Ground-state bootstrap of a soft mode with three components

On the whole of ℝ³, with ħ = 1, H = ½(p_x² + p_y² + p_z²) + V and
  V = −0.5(x² + y² + z²) − 0.1(x² + y² + z²)² − (x²y² + x²z² + y²z²) + 0.5(x² + y² + z²)³ + 0.25xyz.
Bound the ground energy E₀ on both sides.

Bounds, including derived ones, are rounded outwards (lower ones down, upper ones up). Widths, growth factors and percentages come from the printed numbers, and keep two significant digits.

Expanded, V = 0.5x⁶ + 1.5x⁴y² + 1.5x⁴z² + 1.5x²y⁴ + 3x²y²z² + 1.5x²z⁴ + 0.5y⁶ + 1.5y⁴z² + 1.5y²z⁴ + 0.5z⁶ − 0.1x⁴ − 1.2x²y² − 1.2x²z² − 0.1y⁴ − 1.2y²z² − 0.1z⁴ + 0.25xyz − 0.5x² − 0.5y² − 0.5z². The ground state is invariant under (y, z) → (−y, −z), (x, z) → (−x, −z), (y, z) → (z, y) and (x, y) → (y, x). The partial derivatives of V are
  V_x = 3x⁵ + 6x³y² + 6x³z² + 3xy⁴ + 6xy²z² + 3xz⁴ − 0.4x³ − 2.4xy² − 2.4xz² + 0.25yz − x
  V_y = 3x⁴y + 6x²y³ + 6x²yz² + 3y⁵ + 6y³z² + 3yz⁴ − 2.4x²y − 0.4y³ − 2.4yz² + 0.25xz − y
  V_z = 3x⁴z + 6x²y²z + 6x²z³ + 3y⁴z + 6y²z³ + 3z⁵ − 2.4x²z − 2.4y²z − 0.4z³ + 0.25xy − z
Stationarity, ⟨[H, O]⟩ = 0, gives
  O = xp_x: ⟨p_x²⟩ = 3⟨x⁶⟩ + 6⟨x⁴y²⟩ + 6⟨x⁴z²⟩ + 3⟨x²y⁴⟩ + 6⟨x²y²z²⟩ + 3⟨x²z⁴⟩ − 0.4⟨x⁴⟩ − 2.4⟨x²y²⟩ − 2.4⟨x²z²⟩ + 0.25⟨xyz⟩ − ⟨x²⟩
So E₀ = ⟨ε⟩, with ε = 2x⁶ + 6x⁴y² + 6x⁴z² + 6x²y⁴ + 12x²y²z² + 6x²z⁴ + 2y⁶ + 6y⁴z² + 6y²z⁴ + 2z⁶ − 0.3x⁴ − 3.6x²y² − 3.6x²z² − 0.3y⁴ − 3.6y²z² − 0.3z⁴ + 0.625xyz − x² − y² − z².

Every state has ⟨O†O⟩ ≥ 0, and the ground state also has ⟨O†[H, O]⟩ ≥ 0, as O cannot lower its energy. For O = ∂_x + W, with a polynomial W, these are ⟨P⟩ ≥ 0 and ⟨N⟩ ≥ 0, where
  P = xV_x + W² − W_x, N = ½V_xx − 2WV_x + 0.5|∇W|², and likewise in the other variables.

From below:
  O = ∂_x + 0.92x + 0.05yz + 0.72x³ + 0.45xy² + 0.45xz²: P₁ = 3.5184x⁶ + 6.648x⁴y² + 6.648x⁴z² + 3.2025x²y⁴ + 6.405x²y²z² + 3.2025x²z⁴ + 0.072x³yz + 0.045xy³z + 0.045xyz³ + 0.9248x⁴ − 1.572x²y² − 1.572x²z² + 0.0025y²z² + 0.342xyz − 2.3136x² − 0.45y² − 0.45z² − 0.92
  O = ∂_y + 0.92y + 0.05xz + 0.45x²y + 0.72y³ + 0.45yz²: P₂ = 3.2025x⁴y² + 6.648x²y⁴ + 6.405x²y²z² + 3.5184y⁶ + 6.648y⁴z² + 3.2025y²z⁴ + 0.045x³yz + 0.072xy³z + 0.045xyz³ − 1.572x²y² + 0.0025x²z² + 0.9248y⁴ − 1.572y²z² + 0.342xyz − 0.45x² − 2.3136y² − 0.45z² − 0.92
  O = ∂_z + 0.92z + 0.05xy + 0.45x²z + 0.45y²z + 0.72z³: P₃ = 3.2025x⁴z² + 6.405x²y²z² + 6.648x²z⁴ + 3.2025y⁴z² + 6.648y²z⁴ + 3.5184z⁶ + 0.045x³yz + 0.045xy³z + 0.072xyz³ + 0.0025x²y² − 1.572x²z² − 1.572y²z² + 0.9248z⁴ + 0.342xyz − 0.45x² − 0.45y² − 2.3136z² − 0.92
  ε − 0.5P₁ − 0.5P₂ − 0.5P₃ = 0.2408x⁶ + 1.07475x⁴y² + 1.07475x⁴z² + 1.07475x²y⁴ + 2.3925x²y²z² + 1.07475x²z⁴ + 0.2408y⁶ + 1.07475y⁴z² + 1.07475y²z⁴ + 0.2408z⁶ − 0.081x³yz − 0.081xy³z − 0.081xyz³ − 0.7624x⁴ − 2.02925x²y² − 2.02925x²z² − 0.7624y⁴ − 2.02925y²z² − 0.7624z⁴ + 0.112xyz + 0.6068x² + 0.6068y² + 0.6068z² + 1.38
This equals 1.366 + Σ vᵀGv, where the positive pivots of G's Gaussian elimination show that it is a sum of squares:
  v = (z², x², 1), G = [0.0058, 0.009075, −0.00745; 0.009075, 0.0166, −0.01275; −0.00745, −0.01275, 0.014], pivots ≈ 0.0058, 0.0024, 0.0039
  v = (xz², xy², x³, x), G = [0.46795, 0.41855, 0.325325, −0.5288; 0.41855, 0.44855, 0.321575, −0.52281; 0.325325, 0.321575, 0.2408, −0.3895; −0.5288, −0.52281, −0.3895, 0.6323], pivots ≈ 0.47, 0.074, 0.0020, 4.0×10⁻⁴
  v = (yz², y³, x²y, y), G = [0.46035, 0.321725, 0.402, −0.513125; 0.321725, 0.2408, 0.3131, −0.3812; 0.402, 0.3131, 0.4316, −0.4998; −0.513125, −0.3812, −0.4998, 0.6068], pivots ≈ 0.46, 0.016, 0.016, 4.3×10⁻⁴
  v = (z³, y²z, x²z, xy, z), G = [0.2408, 0.3072, 0.3034, −0.0405, −0.3841; 0.3072, 0.4313, 0.3757, −0.0405, −0.5015; 0.3034, 0.3757, 0.4241, −0.0405, −0.4949; −0.0405, −0.0405, −0.0405, 0.01597, 0.056; −0.3841, −0.5015, −0.4949, 0.056, 0.6217], pivots ≈ 0.24, 0.039, 0.039, 0.0011, 3.4×10⁻⁴
Hence E₀ ≥ 1.366.

From above:
  O = ∂_x + 3.6x: N₄ = −21.6x⁶ − 43.2x⁴y² − 43.2x⁴z² − 21.6x²y⁴ − 43.2x²y²z² − 21.6x²z⁴ + 10.38x⁴ + 26.28x²y² + 26.28x²z² + 1.5y⁴ + 3y²z² + 1.5z⁴ − 1.8xyz + 6.6x² − 1.2y² − 1.2z² + 5.98
  O = ∂_y + 3.6y: N₅ = −21.6x⁴y² − 43.2x²y⁴ − 43.2x²y²z² − 21.6y⁶ − 43.2y⁴z² − 21.6y²z⁴ + 1.5x⁴ + 26.28x²y² + 3x²z² + 10.38y⁴ + 26.28y²z² + 1.5z⁴ − 1.8xyz − 1.2x² + 6.6y² − 1.2z² + 5.98
  O = ∂_z + 3.6z: N₆ = −21.6x⁴z² − 43.2x²y²z² − 43.2x²z⁴ − 21.6y⁴z² − 43.2y²z⁴ − 21.6z⁶ + 1.5x⁴ + 3x²y² + 26.28x²z² + 1.5y⁴ + 26.28y²z² + 10.38z⁴ − 1.8xyz − 1.2x² − 1.2y² + 6.6z² + 5.98
  −ε − 0.12N₄ − 0.12N₅ − 0.12N₆ = 0.592x⁶ + 1.776x⁴y² + 1.776x⁴z² + 1.776x²y⁴ + 3.552x²y²z² + 1.776x²z⁴ + 0.592y⁶ + 1.776y⁴z² + 1.776y²z⁴ + 0.592z⁶ − 1.3056x⁴ − 3.0672x²y² − 3.0672x²z² − 1.3056y⁴ − 3.0672y²z² − 1.3056z⁴ + 0.023xyz + 0.496x² + 0.496y² + 0.496z² − 2.1528
This equals −2.74 + Σ vᵀGv:
  v = (xyz, z², y², x², 1), G = [0.0468, 0, 0, 0, 0.0115; 0, 0.3012, 0.2398, 0.2398, −0.3785; 0, 0.2398, 0.3012, 0.2398, −0.3785; 0, 0.2398, 0.2398, 0.3012, −0.3785; 0.0115, −0.3785, −0.3785, −0.3785, 0.5872], pivots ≈ 0.047, 0.30, 0.11, 0.089, 0.034
  v = (xz², xy², x³, x), G = [0.7192, 0.5842, 0.5284, −0.8867; 0.5842, 0.7192, 0.5284, −0.8867; 0.5284, 0.5284, 0.592, −0.8034; −0.8867, −0.8867, −0.8034, 1.253], pivots ≈ 0.72, 0.24, 0.16, 0.0029
  v = (yz², y³, x²y, y), G = [0.7192, 0.5284, 0.5842, −0.8867; 0.5284, 0.592, 0.5284, −0.8034; 0.5842, 0.5284, 0.7192, −0.8867; −0.8867, −0.8034, −0.8867, 1.253], pivots ≈ 0.72, 0.20, 0.20, 0.0029
  v = (z³, y²z, x²z, z), G = [0.592, 0.5284, 0.5284, −0.8034; 0.5284, 0.7192, 0.5842, −0.8867; 0.5284, 0.5842, 0.7192, −0.8867; −0.8034, −0.8867, −0.8867, 1.253], pivots ≈ 0.59, 0.25, 0.20, 0.0029
Hence E₀ ≤ 2.74.

Give weight 1 to x, y and z and weight 3 to each momentum. Both conditions, for all O up to a total weight, and stationarity, for products of two such O, form a semidefinite program in the moments. Its least and greatest ⟨H⟩ bound E₀, and its duals are checked exactly. The width between the bounds is relative to the zero-point energy, E₀ − min V ≈ 1.99.

constraints | free moments | lower | upper | width | seconds
⟨V⟩ with position moments only | 8 | −0.4824 | none | — | 0.02
weight 3, without ⟨O†[H, O]⟩ ≥ 0 | 8 | 1.37 | none | — | 0.03
weight 3 (23 operators) | 11 | 1.37 | 2.41 | 0.52 | 0.05
weight 4 (47 operators) | 22 | 1.441 | 1.557 | 0.058 | 0.1
weight 5 (86 operators) | 38 | 1.5021 | 1.5117 | 0.0048 | 0.3
weight 6 (150 operators) | 59 | 1.50618 | 1.50659 | 2.1×10⁻⁴ | 0.9
weight 7 (249 operators) | 92 | 1.50634715 | 1.50634773 | 2.9×10⁻⁷ | 4

Trial states give E₀ ≤ 1.549 (Hartree product) and E₀ ≤ 1.50634767 (24 oscillator states a variable). The bootstrap's upper bound passes the first at weight 5.

With constraints left out at weight 5, each bound's distance from the opposite end of the best interval, [1.50634715, 1.50634767], grows by the factor in brackets:

restriction | lower | upper
momenta appear in no product | 1.490 (×3.8) | 2.31 (×150)
no O above weight 3 mixes variables | 1.425 (×19) | 2.16 (×120)
no O above weight 3 mixes three variables | 1.5020 (×1.0) | 1.520 (×2.6)
⟨O†O⟩ only without momenta | 0.50 (×240) | 1.78 (×51)
⟨O†[H, O]⟩ ≥ 0 only to weight 4, stationarity kept | 1.5021 (×1.0) | 1.536 (×5.5)

The same constraints bound other means. The further columns are uncertified.

mean of | certified at weight 5 | a loose optimum at weight 3, without ⟨O†[H, O]⟩ ≥ 0 | Hartree product state
x² | [0.2822, 0.2846] | 0.28 | 0.27
x²y² | [0.0716, 0.0731] | 0.087 | 0.075
x⁴ | [0.2072, 0.2104] | 0.22 | 0.19
p_x² | [0.9474, 0.9519] | 0.89 | 0.97

The covariance of x² and y² is in [−0.0094, −0.0065], so they are anticorrelated. A Gaussian with variances 0.25, 0.25 and 0.25 gives E₀ ≤ 1.665, above the best upper bound by 8.0% of the zero-point energy. The harmonic approximation min V + ½Σω, with min V ≈ −0.482 and ω ≈ 1.26, 1.26, 2.79, gives 2.173, which is provably too high.